How much frustration a ferromagnet on the J₁–J₂ diamond lattice survives, J = (−1, J₂)

Spins 1/2 sit on the infinite J₁–J₂ diamond lattice. Its 3D cell has two sites (A1, A2), and A2(1,0,0) is A2 shifted by (1,0,0) cells. Each cell's 16 bonds form two symmetry classes:
class 1, J₁ = −1: A1–A2, A1–A2(1,0,0), A1–A2(0,1,0), A1–A2(0,0,−1) (first neighbours, making a connected net)
class 2, J₂ > 0: A1–A1(1,0,0), A1–A1(0,1,0), A1–A1(0,0,1), A1–A1(1,−1,0), A1–A1(1,0,1), A1–A1(0,1,1), A2–A2(1,0,0), A2–A2(0,1,0), A2–A2(0,0,1), A2–A2(1,−1,0), A2–A2(1,0,1), A2–A2(0,1,1) (second neighbours, making separate nets)
H = Σ J Sᵢ·Sⱼ counts each bond once, with ħ = 1. Bound J₂*, the largest J₂ at which the fully polarized state is a ground state.

Bounds are rounded outwards (lower ones down, upper ones up), and a tiny safety margin can shift even round values. Gaps come from the printed bounds.

Let p₁, p₂ average the singlet projector Π = 1/4 − S·S by class. A cell's energy exceeds the polarized state's by 4p₁ − 12J₂p₂. Three spins obey aΠ₁₂ + bΠ₂₃ ≥ Π₁₃/(1/a + 1/b) for a, b > 0, like conductances in series. The path A1–A2(1,0,0)–A1(1,0,0) spans a class-2 bond. Sharing each ferromagnetic coupling among that path's symmetry copies gives 1/6 to each of its two class-1 bonds. So J₂* ≥ 1/(2 × 6) = 1/12.

To test magnons of long wavelength, tilt the spins by small angles proportional to u = 0, −1 on A1, A2, growing by 4, 0 and 0 per cell along the axes. A bond's Π is then proportional to (Δu)², and by class Σ(Δu)² is 3 × 1² + 3² = 12 and 6 × 4² = 96. So J₂* ≤ 12/96 = 1/8 = 0.125.

A search for compact bound states of two, three or four magnons found none that beats one magnon.

Spread the coefficients of 4p₁ − 12J₂p₂ over a cluster to make an operator W, perhaps with added terms whose weights cancel over equivalent places. If W ≥ 0, then summing its symmetry copies shows that no state lies below the polarized one, so J₂* ≥ J₂. Here is one of 6 clusters tried with tuned weights, the best trade-off of bound and simplicity in its size range:
I, A1 with four of its 16 neighbours: A1, A2, A2(1,0,0), A2(0,1,0), A2(0,0,−1)
The table has the best J₂ at which a search by Newton's method certified each, to 0.001, with the number of free weights in brackets.
cluster | sites | equal weights | tuned weights | added pair terms | added four-site terms | gap relative to 0.125 | seconds
I | 5 | 0.124 | none free | none free | none free | 0.80% | <0.1

At J₂ = 0.12, number the sites of I from 1 to 5 and share out these weights evenly:
Π, class 1, total 4: 4 over 1–2, 1–3, 1–4, 1–5
Π, class 2, total −1.44: −1.44 over 2–3, 2–4, 2–5, 3–4, 3–5, 4–5
Interval Cholesky factorization proves W ≥ 0.019 outside the polarized multiplet, where it vanishes, so J₂* ≥ 0.12. The table's 0.124 comes from a separate certificate at that J₂, with equal weights.

The best lower bound is the table's entry for I with equal weights, whose certificate isn't printed. So 0.124 ≤ J₂* ≤ 0.125. The two sides are only 0.001 apart.